Proving Temple's hypothesis for ¹A₁g, ³Eu and ¹Eu in two electrons on four charges 3/2 (square, R = 1.5 bohr)

Two electrons move in the continuum around fixed point charges: X(1), X(2), X(3) and X(4) go round a square of side R, where R = 1.5. In atomic units Ĥ = h₁ + h₂ + 1/r₁₂, with h = −∇²/2 − (3/2)/r_X(1) − (3/2)/r_X(2) − (3/2)/r_X(3) − (3/2)/r_X(4). Energies omit the Coulomb energy among the centres, 4·(9/4)/1.5 + 2·(9/4)/2.1213 ≈ 8.121. The point group is D4h, with X(1) at (1.06, 0, 0), X(2) at (0, 1.06, 0), X(3) at (−1.06, 0, 0) and X(4) at (0, −1.06, 0). In each of the sectors ¹A₁g (totally symmetric), ³Eu (transforming like x) and ¹Eu, the levels are E₀ ≤ E₁ ≤ …, with each multiplet counted once. How much repulsion must a bound on E₁ keep for Temple's inequality to bound E₀?

Bounds are rounded outwards (lower ones and ρ down, upper ones up). Gaps and widths come from the printed numbers, and the gaps are rounded up.

For a normalized ψ of K symmetrized correlated Gaussians, λ = ⟨Ĥ⟩ is an upper bound and r = (Ĥ − λ)ψ is the residual. If λ < ρ ≤ E₁, then (Ĥ − E₀)(Ĥ − ρ) ≥ 0, which gives Temple's E₀ ≥ λ − ‖r‖²/(ρ − λ). Even with half its kinetic energy, h is certified to stay above −5.6. So with T the electrons' kinetic energy and any s > 0, Ĥ + c ≥ (T + s)/2 for c = 11.2 + s/2. Dividing the product by Ĥ + c discounts the residual's short wavelengths, and gives the weighted bound E₀ ≥ λ − μ(ρ + c)/(ρ − λ) for a certified μ ≥ 2⟨r|(T + s)⁻¹|r⟩. Both norms are rounded up far enough to cover the rounding of λ.

The states of h below −0.91 are counted by the eigenvalues above 1 of its Birman–Schwinger kernel. Expanding that in 1540 Sturmians, with a bound on the rest, shows that eigenvalue number 29 is at most 0.956, so there are only 28: 5×a₁g + 5×eu + 2×b₁g + 3×a₂u + 2×b₂g + 2×eg + b₂u + b₁u. Gaussian orbitals |i⟩ approximate those, and 2×a₁g + 2×eu + b₂g + eg more, marked °, allow for correlation. Bounds on their residuals prove h ≥ Σ eᵢ|i⟩⟨i| − 0.91(1 − P), where P projects on all 37. These are the main ones used below, with their radius about the centre of charge and their e:

orbital | √⟨r²⟩ | e
1a₁g | 1.11 | −4.433
1eu | 1.37 | −3.478
1b₁g | 1.60 | −2.585
2a₁g | 2.2 | −2.071
3a₁g | 2.2 | −1.733
2eu | 2.9 | −1.613
2b₁g | 3.5 | −1.249
3eu | 2.8 | −1.232
5eu | 4.9 | −0.946
7eu° | 3.0 | −0.273

Without repulsion a configuration has its bare energy, the sum of its e. A state with an electron outside P is only known to lie above −4.433 − 0.91 = −5.343, a ceiling on every bound from these orbitals. Bazley's projection restores part of the repulsion: by Cauchy–Schwarz, 1/r₁₂ is at least the operator that is (Q r₁₂ Q)⁻¹ on a set Q of configurations and 0 elsewhere, so that replacement lowers every level. A bound is set either by an eigenvalue of the matrix inside Q or by something left outside. Q starts from the lowest two configurations. Each later step adds the lowest one outside if that holds the bound down, and otherwise the one that gains most at that step. The first few give a certificate: with their bare energies D on a diagonal and a rounded matrix M ≥ Q r₁₂ Q, completing squares in D + M⁻¹ − x leaves as many negative ones as there are eigenvalues below x. That is done with the exact M⁻¹ and shown rounded, without terms under 0.0005, and rounding M and x can leave it a little below the table's row for the same configurations. The conclusions use each table's last row, and not these short certificates. Each table also shows how far below λ the two bounds on E₀ fall with that ρ, rounded up.

¹A₁g has 7·8/2 (a₁g⊗a₁g) + 7·8/2 (eu⊗eu) + 2·3/2 (b₁g⊗b₁g) + 3·4/2 (a₂u⊗a₂u) + 3·4/2 (b₂g⊗b₂g) + 3·4/2 (eg⊗eg) + 1·2/2 (b₂u⊗b₂u) + 1·2/2 (b₁u⊗b₁u) = 79 configurations. With K = 128 (51 s), λ = −8.05744572, ‖r‖² = 0.0367, s = 2, c = 12.2 and μ = 1.92×10⁻⁶.

added to Q | its bare energy | ρ set by | ρ | ρ − λ | Temple gap | weighted gap
nothing |  | (1eu)² | −6.956 | 1.10144572 | 0.0334 | 0.00000915
(1a₁g)² | −4.433 − 4.433 = −8.866 | (1eu)² | −6.956 | 1.10144572 | 0.0334 | 0.00000915
(1eu)² | −3.478 − 3.478 = −6.956 | 1a₁g 2a₁g | −6.504 | 1.55344572 | 0.0237 | 0.00000705
1a₁g 2a₁g | −4.433 − 2.071 = −6.504 | Q's matrix | −6.316 | 1.74144572 | 0.0211 | 0.00000649
(1b₁g)² | −2.585 − 2.585 = −5.170 | Q's matrix | −6.293 | 1.76444572 | 0.0208 | 0.00000643
1eu 2eu | −3.478 − 1.613 = −5.091 | Q's matrix | −6.275 | 1.78244572 | 0.0206 | 0.00000639
1eu 7eu° | −3.478 − 0.273 = −3.751 | Q's matrix | −6.269 | 1.78844572 | 0.0206 | 0.00000637
all 79 |  | Q's matrix | −6.216 | 1.84144572 | 0.0200 | 0.00000624

Dropping the repulsion already gives ρ > λ. For the first three, with x = −6.317:

rows of M | rows of M⁻¹, to four decimals | diagonal of D + M⁻¹ − x
1.451  −0.423  −0.362 | 0.7638  0.1700  0.1004 | −1.7852
−0.423  1.725  0.297 | 0.1700  0.6310  −0.0559 | −0.0080
−0.362  0.297  2.251 | 0.1004  −0.0559  0.4678 | 0.2808

The quadratic form is about −1.785(v₁ − 0.095v₂ − 0.056v₃)² + 0.286(v₃ − 0.162v₂)² + 0.0007v₂². Outside Q nothing is below 1a₁g 3a₁g at −6.166, so E₁ ≥ −6.317, against the table's −6.316.

³Eu has 7·7 (a₁g⊗eu) + 7·2 (eu⊗b₁g) + 7·3 (eu⊗b₂g) + 3·3 (a₂u⊗eg) + 3·1 (eg⊗b₂u) + 3·1 (eg⊗b₁u) = 99 configurations. With K = 256 (91 s), λ = −7.34125053, ‖r‖² = 0.0322, s = 2, c = 12.2 and μ = 1.64×10⁻⁶.

added to Q | its bare energy | ρ set by | ρ | ρ − λ | Temple gap | weighted gap
nothing |  | 1eu 1b₁g | −6.063 | 1.27825053 | 0.0252 | 0.00000788
1a₁g 1eu | −4.433 − 3.478 = −7.911 | 1eu 1b₁g | −6.063 | 1.27825053 | 0.0252 | 0.00000788
1eu 1b₁g | −3.478 − 2.585 = −6.063 | 1a₁g 2eu | −6.046 | 1.29525053 | 0.0249 | 0.00000780
1a₁g 2eu | −4.433 − 1.613 = −6.046 | Q's matrix | −5.696 | 1.64525053 | 0.0196 | 0.00000649
1a₁g 5eu | −4.433 − 0.946 = −5.379 | Q's matrix | −5.688 | 1.65325053 | 0.0195 | 0.00000646
1a₁g 7eu° | −4.433 − 0.273 = −4.706 | Q's matrix | −5.679 | 1.66225053 | 0.0194 | 0.00000644
1eu 2b₁g | −3.478 − 1.249 = −4.727 | Q's matrix | −5.677 | 1.66425053 | 0.0194 | 0.00000643
all 99 |  | Q's matrix | −5.668 | 1.67325053 | 0.0193 | 0.00000641

Dropping the repulsion already gives ρ > λ. For the first three, with x = −5.697:

rows of M | rows of M⁻¹, to four decimals | diagonal of D + M⁻¹ − x
1.930  −0.241  −0.257 | 0.5314  0.0570  0.0463 | −1.6826
−0.241  2.213  0.044 | 0.0570  0.4581  −0.0019 | 0.0921
−0.257  0.044  2.898 | 0.0463  −0.0019  0.3492 | 0.0002

The quadratic form is about −1.683(v₁ − 0.034v₂ − 0.027v₃)² + 0.0940(v₂ − 0.004v₃)² + 0.0015v₃². Outside Q nothing is below 1a₁g 3eu at −5.665, so E₁ ≥ −5.697, against the table's −5.696.

¹Eu has 7·7 (a₁g⊗eu) + 7·2 (eu⊗b₁g) + 7·3 (eu⊗b₂g) + 3·3 (a₂u⊗eg) + 3·1 (eg⊗b₂u) + 3·1 (eg⊗b₁u) = 99 configurations. With K = 256 (81 s), λ = −7.0197436, ‖r‖² = 0.0408, s = 2, c = 12.2 and μ = 2.42×10⁻⁶.

added to Q | its bare energy | ρ set by | ρ | ρ − λ | Temple gap | weighted gap
nothing |  | 1eu 1b₁g | −6.063 | 0.9567436 | 0.0427 | 0.0000156
1a₁g 1eu | −4.433 − 3.478 = −7.911 | 1eu 1b₁g | −6.063 | 0.9567436 | 0.0427 | 0.0000156
1eu 1b₁g | −3.478 − 2.585 = −6.063 | 1a₁g 2eu | −6.046 | 0.9737436 | 0.0420 | 0.0000153
1a₁g 2eu | −4.433 − 1.613 = −6.046 | Q's matrix | −5.687 | 1.3327436 | 0.0307 | 0.0000119
1a₁g 5eu | −4.433 − 0.946 = −5.379 | Q's matrix | −5.678 | 1.3417436 | 0.0305 | 0.0000118
1a₁g 7eu° | −4.433 − 0.273 = −4.706 | Q's matrix | −5.667 | 1.3527436 | 0.0302 | 0.0000117
1eu 2a₁g | −3.478 − 2.071 = −5.549 | 1a₁g 3eu | −5.665 | 1.3547436 | 0.0302 | 0.0000117
all 99 |  | Q's matrix | −5.654 | 1.3657436 | 0.0299 | 0.0000116

Dropping the repulsion already gives ρ > λ. For the first three, with x = −5.688:

rows of M | rows of M⁻¹, to four decimals | diagonal of D + M⁻¹ − x
1.331  −0.328  −0.303 | 0.8093  0.1586  0.0830 | −1.4137
−0.328  1.653  0.039 | 0.1586  0.6362  0.0081 | 0.2612
−0.303  0.039  2.881 | 0.0830  0.0081  0.3557 | −0.0023

The quadratic form is about −1.414(v₁ − 0.112v₂ − 0.059v₃)² + 0.279(v₂ + 0.062v₃)² + 0.0015v₃². Outside Q nothing is below 1a₁g 3eu at −5.665, so E₁ ≥ −5.688, against the table's −5.687.

Below, E₀ is enclosed by λ and the smallest gap. Separate Ritz calculations bound E₁ from above. The width of E₀'s enclosure is given relative to the ionization energy (the ion's ground energy, from a separate trial function, less this level's upper bound: −4.432 + 8.057 = 3.625 for ¹A₁g, −4.432 + 7.341 = 2.909 for ³Eu, −4.432 + 7.019 = 2.587 for ¹Eu).

sector | leading configurations of E₀ → E₁ (uncertified) | E₀ | width | E₁ | E₁ − E₀
¹A₁g | (1a₁g)² (97%) → (1eu)² (91%) | [−8.05745196, −8.05744572] | 0.00017% | [−6.216, −6.158] | [1.841, 1.900]
³Eu | 1a₁g 1eu (99%) → 1a₁g 2eu (96%) | [−7.34125694, −7.34125053] | 0.00022% | [−5.668, −5.659] | [1.673, 1.683]
¹Eu | 1a₁g 1eu (96%) → 1a₁g 2eu (91%) | [−7.0197552, −7.0197436] | 0.00045% | [−5.654, −5.640] | [1.365, 1.380]

The second Ritz value of ψ's Gaussians, −5.640 in ³Eu and −5.629 in ¹Eu, is above E₁ and would be a false ρ. The lowest triplet is ³Eu, as the same methods give ³B₁g ≥ −6.441, ³A₂u ≥ −6.407, ³A₂g ≥ −6.367 and at least −6.041 in every other sector.